Raising a lower bound a few operators at a time: two As–H σ bonds and one lone pair of arsine with its As–H4 bond stretched to 2.35 Å

Arsine (AsH₃, SMILES [AsH3]), with its As–H4 bond stretched from 1.50 to 2.35 Å. Bond lengths in Å: As–H3 1.50. We keep 6 electrons in 5 localized RHF/def2-SVP orbitals, and freeze the other 30. Filled in the mean field: 1 = σ(As–H3), 2 = sp(As), 3 = σ(As–H4). Empty: 4 = σ*(As–H4), 5 = σ*(As–H3).

Let a_p and b_p remove an up and a down electron from orbital p, and E_pq = a_p†a_q + b_p†b_q. Then H = Σ h_pq E_pq + ½ Σ (pq|rs) (E_pq E_rs − δ_qr E_ps) is defined by these rounded integrals, with h_pq = h_qp and (pq|rs) = (qp|rs) = (rs|pq). Any others are set to zero. That can drop small repulsion integrals, apart from their mean field, which we add to h. With that and the rounding, this H is only a model of the active space. Energies are in millihartree.
h11 = −2284, h22 = −2172, h33 = −1806, h44 = −1693, h55 = −1654, h12 = −166, h13 = −43, h14 = −31, h15 = −63, h23 = −85, h24 = −58, h25 = −102, h34 = −186, h35 = −30, h45 = −12
(11|11) = 579, (11|22) = 310, (11|33) = 254, (11|44) = 277, (11|55) = 490, (22|22) = 490, (22|33) = 267, (22|44) = 311, (22|55) = 336, (33|33) = 416, (33|44) = 388, (33|55) = 253, (44|44) = 396, (44|55) = 277, (55|55) = 465
(12|12) = 16, (13|13) = 8, (14|14) = 12, (15|15) = 120, (23|23) = 21, (24|24) = 42, (25|25) = 41, (34|34) = 131, (35|35) = 8, (45|45) = 12
(11|12) = 28, (11|14) = 5, (11|15) = −84, (11|24) = −3, (11|25) = 60, (11|34) = 63, (11|35) = 15, (11|45) = 7, (22|12) = 6, (22|14) = −3, (22|15) = 62, (22|24) = −5, (22|25) = −11, (22|34) = 85, (22|35) = −3, (22|45) = −9, (33|12) = 5, (33|13) = 12, (33|14) = 14, (33|15) = 25, (33|23) = 24, (33|24) = 36, (33|25) = 4, (33|34) = −73, (33|35) = 6, (33|45) = 12, (44|12) = 9, (44|13) = 6, (44|14) = 8, (44|15) = 34, (44|23) = 13, (44|24) = 21, (44|25) = 7, (44|34) = −50, (44|35) = 3, (44|45) = 7, (55|12) = 13, (55|15) = −72, (55|23) = 3, (55|25) = 36, (55|34) = 63, (55|35) = 10, (55|45) = 3
(12|15) = 11, (12|24) = −4, (12|25) = 22, (12|34) = 6, (13|14) = 9, (13|15) = 4, (13|23) = 5, (13|24) = 7, (13|35) = 6, (13|45) = 8, (14|23) = 6, (14|24) = 9, (14|35) = 8, (14|45) = 10, (15|25) = −12, (15|34) = 16, (15|35) = −5, (23|24) = 28, (23|25) = −4, (23|34) = 3, (23|35) = 4, (23|45) = 5, (24|25) = −7, (24|34) = −7, (24|35) = 5, (24|45) = 8, (25|34) = 5, (25|35) = 4, (25|45) = 3, (34|35) = 4, (34|45) = −4, (35|45) = 9

E₀ is the lowest energy of this finite-basis H for 6 electrons with total spin 0. ⟨H⟩ is linear in the moments γ_pq = ⟨E_pq⟩ and Γ(pq|rs) = ⟨E_pq E_rs⟩ − δ_qr γ_ps, the spin-free one- and two-electron reduced density matrices (RDMs). As H is real, we can take the state to be real, with γ_pq = γ_qp and Γ(pq|rs) = Γ(rs|pq) = Γ(qp|sr). Minimizing ⟨H⟩ over all values of the moments that meet a chosen set of necessary conditions is a semidefinite program, and gives a lower bound (the variational 2-RDM method, or bootstrap).

Our operators are the excitations E_pq, the triplet excitations M_pq = √6 b_p†a_q, the singlet pairs S_pq = b_q a_p + b_p a_q, the triplet pairs T_pq = √6 a_q a_p, the hole pairs S† and T†, and c_p = √2 a_p and c†. The square roots only clear fractions. Averaging a state over all directions of its spin leaves γ and Γ unchanged, so we always do so, for trial states too. Then γ and Γ determine the averages of our operators' products. Normal ordering gives
⟨E_pq†E_rs⟩ = δ_pr γ_qs + Γ(qp|rs)
⟨M_pq†M_rs⟩ = 3δ_pr γ_qs − Γ(qp|rs) − 2Γ(qs|rp)
⟨S_pq†S_rs⟩ = Γ(pr|qs) + Γ(ps|qr)
⟨T_pq†T_rs⟩ = Γ(pr|qs) − Γ(ps|qr)
For holes, add 2δ_pq w_rs + 2δ_rs w_pq − δ_ps w_rq − δ_rq w_ps to each Γ(pq|rs), where w = δ − γ.

The N-representability conditions that we impose are:
- Sum rules, two for the number of electrons and one for the total spin: Σ γ_pp = 6, Σ_r Γ(pq|rr) = 5γ_pq and Σ_r Γ(pr|rq) = −γ_pq.
- Box bounds: 0 ≤ γ_pp ≤ 2, 0 ≤ Γ(pp|qq) ≤ 4, and any other γ is within ±1 and Γ within ±2.
- ⟨A†A⟩ ≥ 0 for each single operator A above.
- The square O†O has ⟨O†O⟩ ≥ 0 for every real combination O of the operators in a chosen basis, so that their moment matrix ⟨A†B⟩ is positive semidefinite. It has a block for each type of operator, and the constant 1 counts as type E. Complete blocks give the P (S, T), Q (S†, T†) and G (E, M) conditions.

This H is small enough to diagonalize, so we do that first. To make a trial state, we take the main kets of the exact lowest state, and optimize and round their amplitudes. This trial state, which we don't normalize, gives an upper bound. In its kets, pq creates the singlet pair a_p†b_q† + a_q†b_p†, and pp creates a_p†b_p†.
ψ = 200|11 22 33⟩ − 58|11 22 44⟩ − 21|22 33 55⟩ − 9|11 23 44⟩ − 7|11 33 44⟩ − 6|11 33 55⟩ + 6|22 44 55⟩ − 5|12 33 55⟩ + 3|11 22 34⟩ + 3|11 24 33⟩ + 3|13 22 45⟩ + 2|11 33 45⟩ + 2|11 44 55⟩ + |11 23 45⟩ + |11 25 33⟩ + |12 44 55⟩ − |13 22 44⟩ − |13 22 55⟩ − |22 33 44⟩ + |23 44 55⟩
Its energy is U ≈ −7860.574, and its correlation energy, counted from its first ket, is 56. The orbitals hold 1.98, 1.99, 1.84, 0.17 and 0.03 electrons, each rounded separately. By the gap we mean U minus the lower bound, and by a gain or loss a rise or fall of the lower bound. We also solve with complete blocks beforehand, and use that bound and E₀ to judge our progress and decide when to stop.

We start from 10 operators, and add 25 by a quick search that, after each solve, takes the candidate with the highest estimated gain per operator. That gives this basis:
Complete blocks: T
Block M: all but M13, M14, M23, M32, M33, M41, M43, M52, M53 and M54
Block S†: all but S13†, S14†, S24†, S35† and S45†
The bound is then −8149.4.

At each step we look for single operators or small groups that would rule out the current minimizer, and shortlist them, mainly by cheap estimates that use ψ. We try each candidate by solving again, and keep the one that raises the bound most per operator. Those that we show or work through are picked afterwards: the winner, and a sample that favours large gains and violations. Choices are made before rounding, and ties or very near ties are broken arbitrarily. Gains, losses and computed bounds follow from the rounded gaps, so a very small gain or loss shows as zero. Moments, matrix entries, weights and other diagnostics are each rounded from unrounded values, so they can disagree in the last digits, or show as zero when small. Numbers are computed in floating point unless they are called proved. Proved bounds are rounded outwards, and the windows between them come from the printed numbers, as do percentages. By the minimizer we mean the optimal moments, taken near their analytic centre if they aren't unique.

In tables, O combines the new operators, and perhaps some already in the basis, so that its square has a negative average at the minimizer.

Steps 1 to 7, showing only what we keep:
step | gap | add | O | ⟨O†O⟩ | in ψ | gain
1 | 288.8 | M32 | M25 + M32 | −11 | 0.5 | 78.6
2 | 210.2 | M43 | M35 − 0.8 M43 | −7.3 | 3.5 | 51.7
3 | 158.5 | S24† | S24† + 0.7 S55† | −4.1 | 1.9 | 36.2
4 | 122.3 | M41 | M11 + 0.8 M41 | −6.6 | 3.5 | 31.1
5 | 91.2 | M14 | M14 − 0.8 M11 + 0.3 M41 | −1.7 | 0.52 | 20.1
6 | 71.1 | M13 | M13 − 0.7 M14 − 0.7 M24 | −1.4 | 0.08 | 14.1
7 | 57.0 | M23 | M14 − M23 | −1.7 | 0.02 | 18.3

The dual solution is a certificate: it writes ⟨H⟩ as the bound plus nonnegative terms, such as weighted squares. A term's slack is its value in ψ, so the slacks add up to the gap and show where the bound, or ψ, falls short. In a tight certificate, an operator's square can therefore have a large weight only if the operator nearly annihilates ψ. A certificate's split into squares isn't unique, so squares that we quote in different places can come from different splits. If a square averages to −v at the minimizer, forcing it up to zero should raise the bound by about kv²/2, where k is its stiffness. A new operator often gains more than that, since it allows other squares too. One extra solve gives the stiffness of every square: 1/k = gᵀ(∇²Φ)⁻¹g, where g is the gradient of that average with respect to the independent moments, and Φ = −μ Σ log det is the interior-point solver's barrier, summed over the blocks and scalar inequalities, at the central path's point with μ = gap/200.

Step 8. The gap is 38.7. We try 22 candidates, and show 9.
Slack in each block or other part of the certificate, leaving out any that rounds to zero: single operators 0.1, M 22.5, S† 13.1, T 3.0.
(a) The minimizer has Γ(15|34) = −0.58 (−0.03 in ψ; coefficient 32 in ⟨H⟩, counting every term with this moment) and Γ(33|55) = 0.29 (0.05 in ψ). For A = M14, B = M35, C = M53 and D = M41,
⟨A†A⟩ = 3γ44 − 2Γ(11|44) − Γ(14|41) = 0.07
⟨A†B⟩ = −2Γ(13|54) − Γ(14|53) = −0.03, ⟨B†B⟩ = 3γ55 − 2Γ(33|55) − Γ(35|53) = 0.18
⟨A†C⟩ = −Γ(14|35) − 2Γ(15|34) = 0.84, ⟨B†C⟩ = −3Γ(35|35) = −0.67, ⟨C†C⟩ = 3γ33 − 2Γ(33|55) − Γ(35|53) = 4.86
⟨A†D⟩ = −3Γ(14|14) = −0.23, ⟨B†D⟩ = −Γ(14|35) − 2Γ(15|34) = 0.84, ⟨C†D⟩ = −2Γ(13|54) − Γ(14|53) = −0.03, ⟨D†D⟩ = 3γ11 − 2Γ(11|44) − Γ(14|41) = 4.96
So O = A − 0.9B − 0.3C + 0.2D has ⟨O†O⟩ = −0.35, against 0.65 in ψ.
Adding M53 would give the enlarged matrix the lowest eigenvalue −0.25, whose eigenvector's square has stiffness 98, which suggests a gain of 3.1. It gains 7.9.
(b) The minimizer has γ55 = 0.22 (0.03 in ψ) and Γ(15|51) = −0.07 (0.00 in ψ; coefficient 120 in ⟨H⟩). For A = S15† and B = S13†,
⟨A†A⟩ = 2 − γ11 − γ55 + Γ(11|55) + Γ(15|51) = 0.006
⟨A†B⟩ = −γ35 + Γ(11|35) + Γ(13|51) = −0.067, ⟨B†B⟩ = 2 − γ11 − γ33 + Γ(11|33) + Γ(13|31) = 0.11
So O = A + 0.5B has ⟨O†O⟩ = −0.034, against 0.0014 in ψ.
Adding S13† would give eigenvalue −0.11 and stiffness 350, so we expect 2.1. It gains 3.8.
(c) The minimizer has Γ(45|45) = −0.74 (0.00 in ψ; coefficient 12 in ⟨H⟩), γ44 = 0.22, γ55 = 0.22, Γ(44|55) = 0.30 and Γ(45|54) = 0.00. For O = M45 − M54,
⟨O†O⟩ = [3γ55 − 2Γ(44|55) − Γ(45|54)] + [3γ44 − 2Γ(44|55) − Γ(45|54)] + 6Γ(45|45) = 0.06 + 0.06 − 4.44 = −4.32, against 0.58 in ψ.
Adding M54 would give eigenvalue −2.2 and stiffness 1.7, so we expect 4.1. It gains 7.2.
Gains from other candidates: S15 and S55 → 3.3; S44 and S55 → 2.4; S14† → 2.0; T12† and T15† → 6.8; T12† and T25† → 0.9; T24† and T25† → 0.8.
We keep M53, which moves an electron from σ(As–H4) to σ*(As–H3) and flips its spin. The new certificate has M53 in the square of M14 − 0.49 M13 − 0.43 M35 − 0.13 M53 + …, with weight 45, and its cross terms with M53 supply 23 of the coefficient 32 of Γ(15|34) in ⟨H⟩.

Step 9. The gap is 30.8. We try 22 candidates, and show 8.
Terms with most slack, taking at most one from each block: the square of S11† − 0.96 S15† + 0.58 S22† + 0.41 S33† + … with weight 54 has 11; the square of M45 − 0.2 M35 − 0.14 M31 + 0.12 M25 + … with weight 72 has 8.
(a) The minimizer has Γ(14|33) = −0.21 (0.00 in ψ; coefficient 28 in ⟨H⟩) and Γ(11|33) = 3.37 (3.64 in ψ). For A = S34†, B = S13† and C = S15†,
⟨A†A⟩ = 2 − γ33 − γ44 + Γ(33|44) + Γ(34|43) = 0.00
⟨A†B⟩ = −γ14 + Γ(13|34) + Γ(14|33) = −0.051, ⟨B†B⟩ = 2 − γ11 − γ33 + Γ(11|33) + Γ(13|31) = 0.09
⟨A†C⟩ = Γ(13|54) + Γ(14|53) = 0.001, ⟨B†C⟩ = −γ35 + Γ(11|35) + Γ(13|51) = −0.056, ⟨C†C⟩ = 2 − γ11 − γ55 + Γ(11|55) + Γ(15|51) = 0.01
So O = A + 0.8B + 0.8C has ⟨O†O⟩ = −0.088, against 0.0032 in ψ.
Adding S13† would give eigenvalue −0.089 and stiffness 450, so we expect 1.8. It gains 3.2.
(b) The minimizer has γ55 = 0.20 (0.03 in ψ) and γ12 = 0.06 (0.01 in ψ; coefficient −332 in ⟨H⟩). For A = T15† and B = T25†,
⟨A†A⟩ = 6 − 3γ11 − 3γ55 + Γ(11|55) − Γ(15|51) = 0
⟨A†B⟩ = −3γ12 + Γ(12|55) − Γ(15|52) = −0.16, ⟨B†B⟩ = 6 − 3γ22 − 3γ55 + Γ(22|55) − Γ(25|52) = 0
So O = A + B has ⟨O†O⟩ = −0.32, against 0.024 in ψ.
Adding T15† and T25† would give eigenvalue −0.16 and stiffness 150, so we expect 1.9. They gain 3.4.
(c) The minimizer has Γ(45|45) = −0.36 (0.00 in ψ; coefficient 12 in ⟨H⟩), Γ(44|44) = 0.11 and Γ(55|55) = 0.03. For O = S55 + 0.9 S44,
⟨O†O⟩ = 2Γ(55|55) + 1.62Γ(44|44) + 3.6Γ(45|45) = 0.06 + 0.18 − 1.30 = −1.06, against 0.33 in ψ.
Adding S44 and S55 would give eigenvalue −0.58 and stiffness 5.5, so we expect 0.9. They gain 0.8.
Gains from other candidates: E15, E34 and E43 → 0.9; M52 → 1.9; M54 → 3.9; S15 and S55 → 4.4; T12†, T15† and T23† → 4.9.
We keep M54, which moves an electron from σ*(As–H4) to σ*(As–H3) and flips its spin.

Step 10. The gap is 26.94. We try 22 candidates, and show 10.
(a) The minimizer has Γ(15|55) = 0.08 (0.00 in ψ; coefficient −144 in ⟨H⟩), Γ(15|15) = −0.35 (−0.21 in ψ; coefficient 120 in ⟨H⟩), Γ(11|11) = 1.82, Γ(11|15) = 0.05, Γ(11|55) = 0.07, Γ(15|51) = −0.03 and Γ(55|55) = 0.04. For O = S55 − 0.8 S15 + 0.2 S11,
⟨O†O⟩ = 2Γ(55|55) + 0.64[Γ(11|55) + Γ(15|51)] + 0.08Γ(11|11) − 3.2Γ(15|55) + 0.8Γ(15|15) − 0.64Γ(11|15) = 0.08 + 0.03 + 0.15 − 0.26 − 0.28 − 0.03 = −0.31, against 0.046 in ψ.
Adding S11, S15 and S55 would give eigenvalue −0.19 and stiffness 310, so we expect 5.6. They gain 8.39.
(b) The minimizer has Γ(15|55) = 0.084 (0.00 in ψ; coefficient −144 in ⟨H⟩), Γ(12|52) = −0.01, Γ(22|22) = 1.89 and Γ(25|25) = −0.19. For O = S15 − S55 − 0.1 S22,
⟨O†O⟩ = [Γ(11|55) + Γ(15|51)] + 2Γ(55|55) + 0.02Γ(22|22) − 4Γ(15|55) − 0.4Γ(12|52) + 0.4Γ(25|25) = 0.04 + 0.08 + 0.04 − 0.34 + 0.00 − 0.08 = −0.26, against 0.071 in ψ.
Adding S15, S22 and S55 would give eigenvalue −0.12 and stiffness 340, so we expect 2.4. They gain 3.81.
(c) The minimizer has Γ(14|33) = −0.19 (0.00 in ψ; coefficient 28 in ⟨H⟩) and γ44 = 0.27 (0.17 in ψ). For A = S34† and B = S13†,
⟨A†A⟩ = 2 − γ33 − γ44 + Γ(33|44) + Γ(34|43) = 0.002
⟨A†B⟩ = −γ14 + Γ(13|34) + Γ(14|33) = −0.044, ⟨B†B⟩ = 2 − γ11 − γ33 + Γ(11|33) + Γ(13|31) = 0.08
So O = A + 0.5B has ⟨O†O⟩ = −0.022, against 0.0019 in ψ.
Adding S13† would give eigenvalue −0.078 and stiffness 440, so we expect 1.3. It gains 2.32.
Gains from other candidates: M52 → 2.29; S11 and S55 → 0.57; S14† → 1.51; S45† → 0.55; T12† and T15† → 4.62; T12†, T15† and T23† → 4.76; T23† and T34† → 4.08.
We keep S11, S15 and S55. To see why S55 and S11 go together, note that S55|22 33 55⟩ = S11|11 22 33⟩. These kets have amplitudes −21 and 200 in ψ, so they cancel in S55 + 0.1 S11. Its square averages to 0.0087 in ψ, against 0.052 for S55 alone. The new certificate has S11 in the square of S15 − 0.82 S55 − 0.14 S11, with weight 64, and its cross terms with S11 supply 29 of the coefficient 120 of Γ(15|15) in ⟨H⟩.

Step 11. The gap is 18.55. We try 23 candidates.
Terms with most slack: the square of M14 − 0.57 M45 − 0.37 M13 + 0.27 M12 + … with weight 35 has 4.1; the square of S11† + 0.62 S22† − 0.49 S15† − 0.33 S12† + … with weight 78 has 3.1.
The off-diagonal moments that lower the minimizer's energy most, relative to ψ, are Γ(15|34) = −0.44 (−0.03 in ψ; coefficient 32 in ⟨H⟩), γ34 = 0.055 (0.020 in ψ; coefficient −372 in ⟨H⟩) and Γ(15|15) = −0.31 (−0.21 in ψ; coefficient 120 in ⟨H⟩).
As a check, we then solve for each operator not yet in block M, with these gains: M33 → 0.00; M52 → 1.20.
And for each not yet in block S: S12 → 0.57; S13 → 0.44; S14 → 0.02; S22 → 0.66; S23 → 0.00; S24 → 0.04; S25 → 0.55; S33 → 0.06; S34 → 0.37; S35 → 0.14; S44 → 0.09; S45 → 0.00.
And for each not yet in block S†: S13† → 1.93; S14† → 0.72; S35† → 0.50; S45† → 0.69.
The best of these is also the best of our candidates. We keep S13†, which puts a singlet pair into σ(As–H3) and σ(As–H4). Since S13† puts an electron into the nearly full σ(As–H3), it nearly annihilates ψ, and its square averages to only 0.0035 there. The new certificate has S13† in the square of S15† + 0.93 S34† + 0.89 S12† + 0.44 S13† + …, with weight 36, and its cross terms with S13† supply −30 of the coefficient −62 of γ14 in ⟨H⟩.

Step 12. The gap is 16.62. We try 23 candidates, and show 6.
Slack by part: single operators 0.1, M 11.3, S 1.2, S† 3.1, T 0.9.
add | lowest eigenvector of the enlarged matrix | eigenvalue −v | eigenvector's square in ψ | k | kv²/2 | gain
E15, E34, E43 | 0.7 E15 + 0.6 E34 + 0.3 E43 | −0.19 | 0.059 | 120 | 2.2 | 1.98
M52 | 0.6 M25 − 0.4 M24 − 0.4 M15 − 0.1 M52 + … | −0.047 | 0.050 | 360 | 0.40 | 1.14
S22 | 0.8 S55 − 0.6 S15 + 0.1 S11 + 0.06 S22 | −0.011 | 0.015 | 4100 | 0.25 | 0.72
S22, S33, S44 | 0.7 S55 + 0.6 S44 + 0.2 S33 − 0.2 S15 + … | −0.055 | 0.019 | 220 | 0.33 | 1.14
S25 | 0.7 S15 − 0.6 S55 − 0.3 S25 − 0.09 S11 | −0.0074 | 0.0084 | 5200 | 0.14 | 0.46
S45† | 0.7 S22† − 0.4 S13† − 0.3 S33† − 0.2 S45† + … | −0.039 | 0.036 | 460 | 0.35 | 0.84
We keep M52, which moves an electron from sp(As) to σ*(As–H3) and flips its spin.

Step 13. The gap is 15.48. We try 22 candidates, and show 9.
add | eigenvector | −v | in ψ | k | kv²/2 | gain
E15, E34, E43 | 0.7 E15 + 0.6 E34 + 0.3 E43 | −0.18 | 0.057 | 120 | 1.9 | 1.87
E15, E43 | E15 + 0.2 E43 | −0.050 | 0.12 | 220 | 0.28 | 0.33
E15, E43, E51 | E15 + 0.2 E43 + 0.1 E51 | −0.094 | 0.10 | 220 | 1.0 | 1.29
S22 | 0.7 S55 − 0.7 S15 + 0.1 S11 + 0.04 S22 | −0.0054 | 0.011 | 13000 | 0.19 | 0.41
S35 | 0.7 S15 − 0.5 S55 − 0.4 S35 − 0.09 S11 | −0.0083 | 0.011 | 1500 | 0.05 | 0.25
S35† | 0.7 S25† + 0.4 S11† − 0.4 S12† + 0.3 S35† + … | −0.015 | 0.010 | 2200 | 0.25 | 0.79
S45† | 0.5 S13† + 0.5 S33† − 0.4 S22† + 0.1 S45† + … | −0.022 | 0.020 | 1000 | 0.24 | 0.57
T12†, T15† | 0.8 T15† + 0.6 T12† | −0.075 | 0.0010 | 100 | 0.28 | 0.94
T23†, T34† | 0.8 T34† − 0.6 T23† | −0.045 | 0.0012 | 210 | 0.21 | 0.64
We keep S35†, which puts a singlet pair into σ(As–H4) and σ*(As–H3). The new certificate has S35† in the square of S25† + 0.39 S34† − 0.3 S12† + 0.21 S35† + …, with weight 85, and its cross terms with S35† supply −35 of the coefficient −170 of γ23 in ⟨H⟩.

Step 14. The gap is 14.69. We try 22 candidates, and show 8.
(a) The minimizer has Γ(15|34) = −0.47 (−0.03 in ψ; coefficient 32 in ⟨H⟩). For A = E15, B = E34, C = E43 and D = E51,
⟨A†A⟩ = γ55 + Γ(15|51) = 0.06
⟨A†B⟩ = Γ(15|43) = −0.05, ⟨B†B⟩ = γ44 + Γ(34|43) = 0.18
⟨A†C⟩ = Γ(15|34) = −0.47, ⟨B†C⟩ = Γ(34|34) = −0.53, ⟨C†C⟩ = γ33 + Γ(34|43) = 1.81
⟨A†D⟩ = Γ(15|15) = −0.29, ⟨B†D⟩ = Γ(15|34) = −0.47, ⟨C†D⟩ = Γ(15|43) = −0.05, ⟨D†D⟩ = γ11 + Γ(15|51) = 1.94
So O = A + 0.9B + 0.5C + 0.3D has ⟨O†O⟩ = −0.65, against 0.17 in ψ.
Adding E15, E34, E43 and E51 would give eigenvalue −0.30 and stiffness 69, so we expect 3.1. They gain 3.04.
(b) The minimizer has γ44 = 0.196 (0.166 in ψ) and Γ(24|33) = 0.027 (0.054 in ψ; coefficient 72 in ⟨H⟩). For A = T34† and B = T23†,
⟨A†A⟩ = 6 − 3γ33 − 3γ44 + Γ(33|44) − Γ(34|43) = 0
⟨A†B⟩ = 3γ24 + Γ(23|34) − Γ(24|33) = 0.055, ⟨B†B⟩ = 6 − 3γ22 − 3γ33 + Γ(22|33) − Γ(23|32) = 0.02
So O = A − 0.8B has ⟨O†O⟩ = −0.075, against 0.0019 in ψ.
Adding T23† and T34† would give eigenvalue −0.046 and stiffness 220, so we expect 0.23. They gain 0.58.
Gains from other candidates: E15, E34 and E43 → 1.97; S12 and S22 → 0.86; S22 → 0.44; S34 → 0.22; S14† → 0.40; S45† → 0.55.
We keep E15, E34, E43 and E51. Note that E15|22 33 55⟩ = E51|11 22 33⟩. These kets have amplitudes −21 and 200 in ψ, so they cancel in E15 + 0.1 E51. Its square averages to 0.0017 in ψ, against 0.023 for E15 alone. The new certificate has E51 in the square of E15 + 0.71 E34 + 0.28 E43 + 0.19 E51, with weight 14.

Step 15. The gap is 11.65. We try 41 candidates, and show 9.
Off the diagonal, the energy is lowered most by γ34 = 0.049 (0.020 in ψ; coefficient −372 in ⟨H⟩), Γ(11|25) = −0.06 (0.02 in ψ; coefficient 120 in ⟨H⟩) and Γ(15|15) = −0.28 (−0.21 in ψ; coefficient 120 in ⟨H⟩).
add | eigenvector | −v | in ψ | k | kv²/2 | gain
E11, E33, E44, E55 | 0.5 E44 − 0.4 E55 + 0.4 E33 − 0.4 E11 + … | −0.061 | 0.0071 | 910 | 1.7 | 4.46
E12 | 0.7 E15 − 0.5 E12 + 0.4 E34 + 0.2 E43 + … | −0.032 | 0.016 | 680 | 0.35 | 0.73
E14 | 0.8 E15 + 0.5 E34 + 0.2 E14 + 0.2 E43 + … | −0.0022 | 0.012 | 2600 | 0.01 | 0.02
S13 | 0.9 S55 − 0.5 S15 + 0.1 S11 − 0.05 S13 | −0.0042 | 0.015 | 4100 | 0.04 | 0.14
S25 | 0.8 S15 − 0.6 S55 − 0.3 S25 − 0.09 S11 | −0.0042 | 0.0064 | 8000 | 0.07 | 0.21
S34 | 0.8 S55 + 0.6 S34 − 0.1 S15 + 0.1 S11 | −0.041 | 0.012 | 330 | 0.28 | 0.43
S45† | 0.7 S13† − 0.5 S22† + 0.3 S33† + 0.1 S45† + … | −0.026 | 0.025 | 1100 | 0.37 | 0.77
T12†, T15† | 0.8 T15† + 0.6 T12† | −0.089 | 0.0009 | 120 | 0.48 | 1.29
T23†, T34† | 0.8 T34† − 0.7 T23† | −0.070 | 0.0011 | 200 | 0.49 | 1.04
We keep E11, E33, E44 and E55. The sum E11 + E55 counts the electrons in σ(As–H3) and σ*(As–H3) together, and that number fluctuates much less than its parts: its variance is 0.0053 in ψ, against 0.045 for E11 alone. The new certificate has E11 in the square of E55 − 0.87 E33 + 0.86 E11 + 0.74 E34 + 0.23 E43 + …, with weight 41, and its cross terms with E11 supply 69 of the coefficient 126 of Γ(11|34) in ⟨H⟩.

Step 16. The gap is 7.19. We try 37 candidates, and show 11.
Terms with most slack: the square of M15 − 0.7 M12 + 0.61 M25 + 0.45 M11 + … with weight 29 has 1.4; the square of E55 − 0.9 E33 + 0.89 E11 − 0.86 E44 + … with weight 36 has 0.6; the square of S11† + 0.72 S22† − 0.44 S15† + 0.42 S34† + … with weight 51 has 0.5.
(a) The minimizer has Γ(24|33) = 0.01 (0.05 in ψ; coefficient 72 in ⟨H⟩) and γ44 = 0.193 (0.166 in ψ). For A = T23† and B = T34†,
⟨A†A⟩ = 6 − 3γ22 − 3γ33 + Γ(22|33) − Γ(23|32) = 0.00
⟨A†B⟩ = 3γ24 + Γ(23|34) − Γ(24|33) = 0.056, ⟨B†B⟩ = 6 − 3γ33 − 3γ44 + Γ(33|44) − Γ(34|43) = 0.02
So O = A − 0.9B has ⟨O†O⟩ = −0.085, against 0.0019 in ψ.
Adding T23† and T34† would give eigenvalue −0.047 and stiffness 300, so we expect 0.33. They gain 0.55.
(b) The minimizer has Γ(11|33) = 3.60 (3.64 in ψ) and Γ(33|33) = 1.813 (1.836 in ψ). For A = S13†, B = S33†, C = S44† and D = S45†,
⟨A†A⟩ = 2 − γ11 − γ33 + Γ(11|33) + Γ(13|31) = 0.021
⟨A†B⟩ = −2γ13 + 2Γ(13|33) = −0.0166, ⟨B†B⟩ = 4 − 4γ33 + 2Γ(33|33) = 0.320
⟨A†C⟩ = 2Γ(14|34) = 0.038, ⟨B†C⟩ = 2Γ(34|34) = −1.060, ⟨C†C⟩ = 4 − 4γ44 + 2Γ(44|44) = 3.57
⟨A†D⟩ = Γ(14|35) + Γ(15|34) = −0.190, ⟨B†D⟩ = 2Γ(34|35) = −0.085, ⟨C†D⟩ = −2γ45 + 2Γ(44|45) = −0.01, ⟨D†D⟩ = 2 − γ44 − γ55 + Γ(44|55) + Γ(45|54) = 1.81
So O = A + 0.9B + 0.26C + 0.1D has ⟨O†O⟩ = −0.020, against 0.010 in ψ.
Adding S45† would give eigenvalue −0.024 and stiffness 1500, so we expect 0.43. It gains 0.70.
Gains from other candidates: the constant → 0.62; E12 → 0.31; E22 → 0.62; E24 → 0.65; E35 → 0.03; S22 → 0.31; S33 and S44 → 0.19; S35 → 0.11; S45 → 0.08.
We keep S45†, which puts a singlet pair into σ*(As–H4) and σ*(As–H3).

Step 17. The gap is 6.49. We try 36 candidates, and show 8.
Slack by part: single operators 0.1, E 0.9, M 3.7, S 0.5, S† 1.2, T 0.1.
(a) The minimizer has Γ(35|45) = −0.027 (0.000 in ψ; coefficient 18 in ⟨H⟩), Γ(11|11) = 1.96, Γ(13|14) = 0.00, Γ(15|15) = −0.23, Γ(33|44) = 0.046, Γ(34|43) = −0.023 and Γ(55|55) = 0.032. For O = S55 + 0.9 S34 + 0.1 S11,
⟨O†O⟩ = 2Γ(55|55) + 0.81[Γ(33|44) + Γ(34|43)] + 0.02Γ(11|11) + 3.6Γ(35|45) + 0.4Γ(15|15) + 0.36Γ(13|14) = 0.064 + 0.019 + 0.039 − 0.097 − 0.092 + 0.000 = −0.067, against 0.015 in ψ.
Adding S34 would give eigenvalue −0.038 and stiffness 200, so we expect 0.14. It gains 0.21.
(b) The minimizer has γ44 = 0.191 (0.166 in ψ) and Γ(14|42) = −0.010 (0.000 in ψ; coefficient 18 in ⟨H⟩). For A = S14†, B = S24†, C = S34† and D = S35†,
⟨A†A⟩ = 2 − γ11 − γ44 + Γ(11|44) + Γ(14|41) = 0.018
⟨A†B⟩ = −γ12 + Γ(12|44) + Γ(14|42) = −0.0150, ⟨B†B⟩ = 2 − γ22 − γ44 + Γ(22|44) + Γ(24|42) = 0.009
⟨A†C⟩ = −γ13 + Γ(13|44) + Γ(14|43) = −0.0069, ⟨B†C⟩ = −γ23 + Γ(23|44) + Γ(24|43) = −0.0006, ⟨C†C⟩ = 2 − γ33 − γ44 + Γ(33|44) + Γ(34|43) = 0.004
⟨A†D⟩ = Γ(13|45) + Γ(15|43) = −0.022, ⟨B†D⟩ = Γ(23|45) + Γ(25|43) = −0.007, ⟨C†D⟩ = −γ45 + Γ(33|45) + Γ(34|53) = 0.000, ⟨D†D⟩ = 2 − γ33 − γ55 + Γ(33|55) + Γ(35|53) = 0.16
So O = A + B + 0.7C + 0.2D has ⟨O†O⟩ = −0.017, against 0.015 in ψ.
Adding S14† would give eigenvalue −0.012 and stiffness 3100, so we expect 0.22. It gains 0.61.
Gains from other candidates: the constant → 0.58; E24 → 0.58; E45 → 0.33; S22, S33 and S44 → 0.69; T23† and T24† → 0.81; T23† and T34† → 0.49.
We keep S14†, which puts a singlet pair into σ(As–H3) and σ*(As–H4). Since S14† puts an electron into the nearly full σ(As–H3), it nearly annihilates ψ, and its square averages to only 0.022 there. The new certificate has S14† in the square of S24† + 0.52 S14† + 0.48 S33† + 0.42 S23† + …, with weight 65, and its cross terms with S14† supply −68 of the coefficient −332 of γ12 in ⟨H⟩.

With 25 operators added, the bound is −7866.45 and the gap is 5.88. We stop here to keep the program small.

To judge what completing one block would gain, we can add up kv²/2 over the negative eigenvectors that it would have at the last minimizer:
block | lowest eigenvalue | Σ kv²/2 | gain
E | −0.051 | 0.82 | 3.58
M | 0 | 0 | 0.00
S | −0.081 | 1.0 | 1.59
T† | −0.045 | 0.56 | 1.60
Completing every block, which gives all of P, Q and G, would leave a gap of 1.793. Adding the T1 and T2 conditions as well, ⟨O†O + OO†⟩ ≥ 0 for every cubic O, would leave 0.272.

To see which of the first 16 choices still matter, we take each out of the final basis in turn:
operators | gain when added | loss if removed now
M32 | 78.6 | 0.52
M43 | 51.7 | 2.44
S24† | 36.2 | 1.55
M41 | 31.1 | 0.34
M14 | 20.1 | 1.85
M13 | 14.1 | 1.10
M23 | 18.3 | 3.31
M53 | 7.9 | 0.36
M54 | 3.9 | 6.92
S11, S15, S55 | 8.39 | 0.59
S13† | 1.93 | 1.13
M52 | 1.14 | 1.22
S35† | 0.79 | 0.22
E15, E34, E43, E51 | 3.04 | 7.39
E11, E33, E44, E55 | 4.46 | 4.53
S45† | 0.70 | 0.79

A cheaper search takes the candidate with the highest score per operator at each step, without trying the others. Let −v be the lowest eigenvalue that the candidate's block would have at the minimizer, and s the average in ψ of that eigenvector's square. To offset the factors √6, we divide the violations in blocks M, T and T† by 3 before comparing them. From the same start, each score picks up to 13 operators, and stops sooner if it finds no candidate that fits. These are its picks, and the gap after each:
By the violation v: S24† → 214.5; S14† → 195.0; S35† → 159.1; S45† → 134.3; S13† → 77.3; M54 → 70.5; S33, S34 and S44 → 46.2; M14 → 32.8; M13 → 29.65; M41 → 21.48; M23 → 18.99.
By the relative violation v/(v + s): M14 → 231.9; S13† → 196.0; S35† → 175.2; M13 → 165.6; M54 → 147.5; S24† → 102.8; S14† → 93.9; S45† → 38.7; M23 → 29.62; M43 → 27.42; M32 → 26.61; M52 → 24.69; M53 → 20.41.
By their product v²/(v + s): S24† → 214.5; S14† → 195.0; S35† → 159.1; S45† → 134.3; S13† → 77.3; M54 → 70.5; S33, S34 and S44 → 46.2; M14 → 32.8; M13 → 29.65; M23 → 25.34; M41 → 18.99.
The search above left 16.62 after 13 operators.

The sum-of-squares certificate for the conditions that we chose, rounded to rational numbers and verified in exact arithmetic, proves E₀ ≥ −7866.46. These are some of its main squares:
weight | operator | slack
59 | S24† + 0.54 S33† + 0.5 S14† + 0.25 S12† + … | 0.2
58 | S11† + 0.42 S22† + 0.17 S33† + 0.14 S55† + … | 0.2
57 | M15 − 0.41 M12 − 0.31 M21 + 0.23 M55 + … | 0.6
38 | E55 − 0.92 E33 + 0.91 E11 − 0.9 E44 + … | 0.5
32 | M23 + 0.51 M34 − 0.5 M24 + 0.5 M44 + … | 0.4
19 | M22 + 0.58 M44 + 0.48 M34 − 0.34 M24 + … | 0.4
Note that S11†|22 33 55⟩ = S55†|11 22 33⟩. These kets have amplitudes −21 and 200 in ψ, so they cancel in S11† + 0.1 S55†. Its square averages to 0.00027 in ψ, against 0.043 for S11† alone.

With the trial state, we have proved −7866.46 ≤ E₀ ≤ −7860.57, a window of 5.89, or 11% of ψ's correlation energy. Our earlier diagonalization gave E₀ ≈ −7860.84, so the lower bound is off by 5.62 and the upper by 0.27.